Choosing moments to bound the energy of a seven-site piece of the square lattice in the attractive Hubbard model

The sites, with one orbital each, lie on a square grid:

 1   2   3   4
 5       6   7

The seven nearest-neighbour bonds are 1–2–3–4, 6–7, 1–5, 3–6 and 4–7. The Hamiltonian is H = −t Σ hᵢⱼ + U Σ nᵢ↑nᵢ↓, where hᵢⱼ = Σσ (c†ᵢσ cⱼσ + h.c.) hops along a bond. Here t = 1 and U = −2, so energies are in units of t.

E₀ is the lowest energy of this finite lattice model with four electrons. Which of 10 families of constraints raise a lower bound on it most cheaply?

Bounds are rounded outwards (lower ones down, upper ones up). Unless stated otherwise, gaps and percentages come from the printed numbers.

The one-electron levels are ±2.189, ±1.414, ±0.457 and 0, so four free electrons close a shell below a gap of 0.957, at a total of −7.21. With the interaction, the best determinant found gives E₀ ≤ −8.47904, and a Lanczos vector of spin 0 over 441 determinants gives E₀ ≤ −8.81798. Their difference, 0.33894, serves as the correlation energy.

A ground state makes the matrix ⟨A†B⟩ positive semidefinite for A, B in any list of operators, and has ⟨A†(Σnᵢ − 4)⟩ = 0, so the least ⟨H⟩ under these conditions is a lower bound. The first list has 1, cᵢσ, nᵢ, nᵢ↑nᵢ↓, cᵢ↑cᵢ↓, the spins Sᵢ and their adjoints. Averaging over spin rotations and the symmetry (4↔6) leaves 123 unknown moments, and the bound is −11.20624, which up to rounding is the free value plus U for two pairs. No state has the optimal moments found. They make site 1 empty, single and double with probabilities p₀ = 0.561, p₁ = 0.000 and p₂ = 0.439, for which Cauchy–Schwarz limits √(⟨h₁₂⟩² + ⟨h₁₅⟩²) to √(8p₁)(√p₀ + √p₂) = 0.00, yet they have √(1.402² + 1.203²) = 1.85.

At site 3 the equations of motion are
  [c₃↑, H] = −c₂↑ − c₄↑ − c₆↑ − 2n₃↓c₃↑,
  [n₃↓c₃↑, H] = −2n₃↓c₃↑ − (n₃↓c₂↑ − S⁻₃c₂↓ + c†₂↓c₃↑c₃↓) − (n₃↓c₄↑ − S⁻₃c₄↓ + c†₄↓c₃↑c₃↓) − (n₃↓c₆↑ − S⁻₃c₆↓ + c†₆↓c₃↑c₃↓).
They suggest some of these 10 candidates, each taken together with adjoints, spin-rotated images and i ↔ j:
- Hubbard operators: nᵢ↓cᵢ↑ on the 7 sites
- hops: Σσ c†ᵢσ cⱼσ on the 7 bonds
- singlet pairs: cᵢ↑cⱼ↓ − cᵢ↓cⱼ↑ on the 7 bonds
- charge-dressed electrons: nᵢcⱼ↑ on the 7 bonds
- pair-dressed holes: c†ⱼ↓cᵢ↑cᵢ↓ on the 7 bonds
- exchange operators: Sᵢ·Sⱼ on the 7 bonds
- spin-dressed Hubbard operators: Sᶻᵢ(nⱼ↓ − ½)cⱼ↑ + S⁻ᵢ(nⱼ↑ − ½)cⱼ↓ on the 7 bonds
- distant charge dressings: nᵢcₖ↑ on the 6 pairs i, k two bonds apart
- distant pair dressings: c†ₖ↓cᵢ↑cᵢ↓ on the 6 pairs i, k two bonds apart
- three-site density matrices: ρ ⪰ 0 on the 8 connected triples

Each round tries every candidate left. The table gives the share of the remaining gap that it closes, and in brackets the moments that it adds. Of those that close at least 2% and a third of the round's largest share, the best per added moment is kept. A row ends when its family is kept. We stop after six rounds. Figures for sets whose bounds aren't printed use unrounded values.

candidate | round 1 | round 2 | round 3 | round 4 | round 5 | round 6
Hubbard operators | 93% (47)
hops | 53% (80) | 0% (70) | 0.2% (60) | <0.1% (44) | 0% (38) | 0% (38)
singlet pairs | 0% (45) | 0% (35) | 0% (35) | 0% (35) | 0% (25) | 0% (19)
charge-dressed electrons | 0% (105) | 57% (134)
pair-dressed holes | 0% (96) | 15% (130) | 46% (193) | 49% (242)
exchange operators | 0% (57) | 0% (57) | 0% (57) | 0% (57) | 0% (57) | 0% (57)
spin-dressed Hubbard operators | 13% (125) | 8% (134) | 10% (220) | 16% (282) | 17% (348) | 22% (392)
distant charge dressings | 0% (86) | 25% (108) | 41% (144)
distant pair dressings | 0% (79) | 22% (109) | 26% (180) | 31% (218) | 54% (200)
three-site density matrices | 87% (385) | 47% (356) | 37% (298) | 36% (288) | 44% (226) | 41% (226)

round | added | moments | largest block | seconds for the kept set | E₀ ≥ | gap/correlation energy
1 | Hubbard operators | 170 | 12 | 0.04 | −8.99259 | 52%
2 | charge-dressed electrons | 304 | 22 | 0.06 | −8.89351 | 22%
3 | distant charge dressings | 448 | 31 | 0.1 | −8.86274 | 13%
4 | pair-dressed holes | 690 | 41 | 0.2 | −8.84078 | 6.7%
5 | distant pair dressings | 890 | 50 | 0.5 | −8.82855 | 3.1%
6 | three-site density matrices | 1116 | 50 | 0.9 | −8.82421 | 1.8%

The charge-dressed electrons work together with the Hubbard operators: they raise the bound by under 0.001 in round 1, but by 0.09908 in round 2. Once the Hubbard operators are in, the gain from three-site density matrices falls from 2.088 to 0.082. Leaving one family out of the final set multiplies its gap by 6.0 (Hubbard operators), 3.2 (charge-dressed electrons), 2.0 (distant charge dressings), 2.9 (pair-dressed holes), 2.0 (distant pair dressings) and 1.70 (three-site density matrices).

Here are some uncertified moments of the optima found, beside the symmetry-averaged trial state's. Spin correlations are left out where the energy needn't fix them yet.

moment | round 1 | round 2 | round 6 | trial state
⟨n₁⟩ | 0.871 | 0.931 | 0.993 | 1.003
⟨n₂⟩ | 0.662 | 0.637 | 0.624 | 0.619
⟨n₃⟩ | 0.680 | 0.666 | 0.638 | 0.633
⟨n₄⟩ | 0.472 | 0.460 | 0.462 | 0.464
⟨n₅⟩ | 0.316 | 0.334 | 0.339 | 0.339
⟨n₁↑n₁↓⟩ | 0.296 | 0.311 | 0.327 | 0.330
⟨n₂↑n₂↓⟩ | 0.208 | 0.178 | 0.166 | 0.163
⟨n₃↑n₃↓⟩ | 0.190 | 0.171 | 0.153 | 0.150
⟨n₄↑n₄↓⟩ | 0.117 | 0.102 | 0.098 | 0.098
⟨n₅↑n₅↓⟩ | 0.075 | 0.081 | 0.076 | 0.075
⟨h₁₂⟩ | 1.257 | 1.298 | 1.350 | 1.357
⟨h₁₅⟩ | 0.995 | 1.021 | 1.078 | 1.087
⟨h₂₃⟩ | 0.820 | 0.788 | 0.701 | 0.686
⟨h₃₄⟩ | 0.912 | 0.933 | 0.942 | 0.945
⟨h₄₇⟩ | 0.895 | 0.880 | 0.878 | 0.880
⟨S₁·S₂⟩ | – | – | −0.131 | −0.131
⟨S₁·S₅⟩ | – | – | −0.098 | −0.098
⟨S₂·S₃⟩ | – | – | −0.045 | −0.042
⟨S₃·S₄⟩ | – | – | −0.073 | −0.073

The mean occupations per one-electron orbital, each rounded on its own, are:

level | round 1 | round 2 | round 6 | trial state
−2.189 | 1.926 | 1.944 | 1.923 | 1.924
−1.414 | 1.704 | 1.766 | 1.853 | 1.864
−0.457 | 0.233 | 0.158 | 0.094 | 0.082
0.000 | 0.075 | 0.045 | 0.037 | 0.035
0.457 | 0.044 | 0.040 | 0.041 | 0.043
1.414 | 0.016 | 0.035 | 0.037 | 0.038
2.189 | 0.001 | 0.011 | 0.015 | 0.014

With the multipliers checked in interval arithmetic, the families kept give −8.82421 ≤ E₀ ≤ −8.81798. For other values of U, here is the bracket with the first list and Hubbard operators, and the share of it that one more family closes.

U | −8 | 1 | 2 | 4 | 8 | 16
E₀ ≤ | −17.832 | −6.679 | −6.289 | −5.781 | −5.289 | −4.938
E₀ ≥ | −18.235 | −6.736 | −6.474 | −6.192 | −5.966 | −5.829
hops | 0.3% | 0% | 0% | 0% | 0% | 0%
singlet pairs | 0% | 0% | 0% | 0% | 0% | 0%
charge-dressed electrons | 57% | 63% | 61% | 56% | 53% | 53%
pair-dressed holes | 22% | 27% | 28% | 23% | 13% | 7%
exchange operators | 0% | 0% | 0% | 0% | 0% | 0%
spin-dressed Hubbard operators | 12% | 46% | 50% | 50% | 54% | 60%
distant charge dressings | 18% | 25% | 25% | 17% | 12% | 10%
distant pair dressings | 12% | 24% | 18% | 7% | 3% | 1%
three-site density matrices | 56% | 65% | 69% | 71% | 73% | 74%